Rydberg blockade on a king's graph with vacancies (29 atoms), at detuning Δ = 3

29 atoms sit on a square grid of spacing 1 (dots are empty):
  1  2  3  4  5  6
  7  8  .  9 10 11
 12 13 14 15 16 17
 18  . 19 20 21 22
 23 24 25  .  .  .
 26 27  . 28 29  .
A radius of 1.6 blockades 70 pairs. No such pair may be doubly excited. In units of half the Rabi frequency, H = −Σ σˣᵢ − Δk on the allowed configurations, where k counts excited atoms and Δ = 3. Bound the lowest energy E₀.

Bounds, including those on Hψ/ψ, ⟨k⟩ and the cliques' levels, are rounded outwards (lower ones down, upper ones up) unless marked ≈. Widths come from the printed bounds.

Keeping the blockade only inside the cliques {1,2,7,8}, {3,4,9}, {5,6,10,11}, {12,13,18}, {14,15,19,20}, {16,17,21,22}, {23,24,26,27}, {25}, {28,29} enlarges the space, which can only lower the energy. Each clique is then a superatom whose drive grows as √size, with lowest level −(3 + √(9 + 4×4))/2 = −4, −(3 + √(9 + 4×3))/2 > −3.792, −(3 + √(9 + 4×2))/2 > −3.562 and −(3 + √(9 + 4×1))/2 > −3.303, so E₀ ≥ −5×4 − 2×3.792 − 3.562 − 3.303 = −34.449.

Off-diagonal elements are ≤ 0, so E₀ ≥ min Hψ/ψ for any ψ > 0 (Barta). The N(k) configurations with k excitations leave at most F(k) atoms free to be excited. Take ψ = 1ᵏ. Then Hψ/ψ (last column) is lowest for an excited set that leaves the most free:
k | N | such a set | its free atoms | F | −k − 3k − F ≥
0 | 1 | {} | {1…29} | 29 | −29
1 | 29 | {29} | {1…27} | 27 | −31
2 | 336 | {1,29} | {3,4,5,6,9…27} | 23 | −31
3 | 2023 | {1,3,29} | {5,6,10…27} | 20 | −32
4 | 6907 | {1,3,12,29} | {5,6,10,11,14,15,16,17,19…27} | 17 | −33
5 | 13,715 | {1,3,5,12,29} | {14,15,16,17,19…27} | 13 | −33
6 | 15,567 | {1,3,12,14,25,29} | {5,6,10,11,16,17,21,22,23,26} | 10 | −34
7 | 9410 | {1,3,12,14,23,25,29} | {5,6,10,11,16,17,21,22} | 8 | −36
8 | 2520 | {1,3,5,12,14,23,25,29} | {16,17,21,22} | 4 | −36
9 | 156 | {1,3,5,12,14,16,23,25,29} | {} | 0 | −36
So this ψ gives E₀ ≥ −36.00. From above, ψ = 2.2ᵏ weights the rows by N×4.84ᵏ, mostly k = 5 (2.0%), k = 6 (11.0%), k = 7 (32.3%), k = 8 (41.9%) and k = 9 (12.5%). The unrounded weights give ⟨k⟩ ≥ 7.512, so E₀ ≤ −(3 + 2/2.2)⟨k⟩ ≤ −29.36.

Now let ψ be any function of k. Barta gives E₀ ≥ −35.45 if every ratio r(k) = ψ(k+1)/ψ(k) has F(k)r(k) ≤ 35.45 − 3k − k/r(k−1). Rounding each down:
  r(0) = 35.45/29 → 1.2224
  r(1) = (35.45 − 3 − 1/1.2224)/27 → 1.1715
  r(2) = (35.45 − 6 − 2/1.1715)/23 → 1.2062
  r(3) = (35.45 − 9 − 3/1.2062)/20 → 1.1981
  r(4) = (35.45 − 12 − 4/1.1981)/17 → 1.183
  r(5) = (35.45 − 15 − 5/1.183)/13 → 1.2479
  r(6) = (35.45 − 18 − 6/1.2479)/10 → 1.2641
  r(7) = (35.45 − 21 − 7/1.2641)/8 → 1.114
  r(8) = (35.45 − 24 − 8/1.114)/4 → 1.0671
and finally 35.45 − 27 − 9/1.0671 ≈ 0.016 ≥ 0. This is a tridiagonal eigenproblem with squared off-diagonals (k+1)F(k) = 29, 54, 69, 80, 85, 78, 70, 64, 36. Rayleigh's upper bound replaces F(k) by its mean (k+1)N(k+1)/N(k), giving 29, 2²×336/29 ≈ 46.3, 3²×2023/336 ≈ 54.2, 4²×6907/2023 ≈ 54.6, 5²×13715/6907 ≈ 49.6, 6²×15567/13715 ≈ 40.9, 7²×9410/15567 ≈ 29.6, 8²×2520/9410 ≈ 17.1, 9²×156/2520 ≈ 5.01.

Barta's and Rayleigh's bounds, each optimized separately, with parameters counted after symmetry and widths relative to the 4.5904 that driving provably gains below −27:
  ψ(k), from the two tridiagonal eigenvalues (9 parameters): [−35.4468, −29.5479], 129%
  a factor per excited atom (29 parameters, 0.8 s): [−33.6027, −31.4268], 47%
  × a function of k (37 parameters, 2 s): [−33.3447, −31.4292], 42%
  × a factor per free atom (61 parameters, 12 s): [−32.0262, −31.5703], 9.9%
  eigenvector (all 50,664 configurations, 0.7 s): [−31.5905, −31.5904]

With 61 parameters, the ψ found by minimizing ⟨H⟩ has min Hψ/ψ ≈ −40.64, while Barta's best ψ has ⟨H⟩ ≈ −31.41.

Eigenvectors also give E₀ ≥ −29.6518 at Δ = 2.75 and −33.5639 at 3.25. By concavity in Δ, the ground state's ⟨k⟩ lies between 4(31.5904 − 29.6518) = 7.7544 and 4(33.5639 − 31.5904) = 7.894.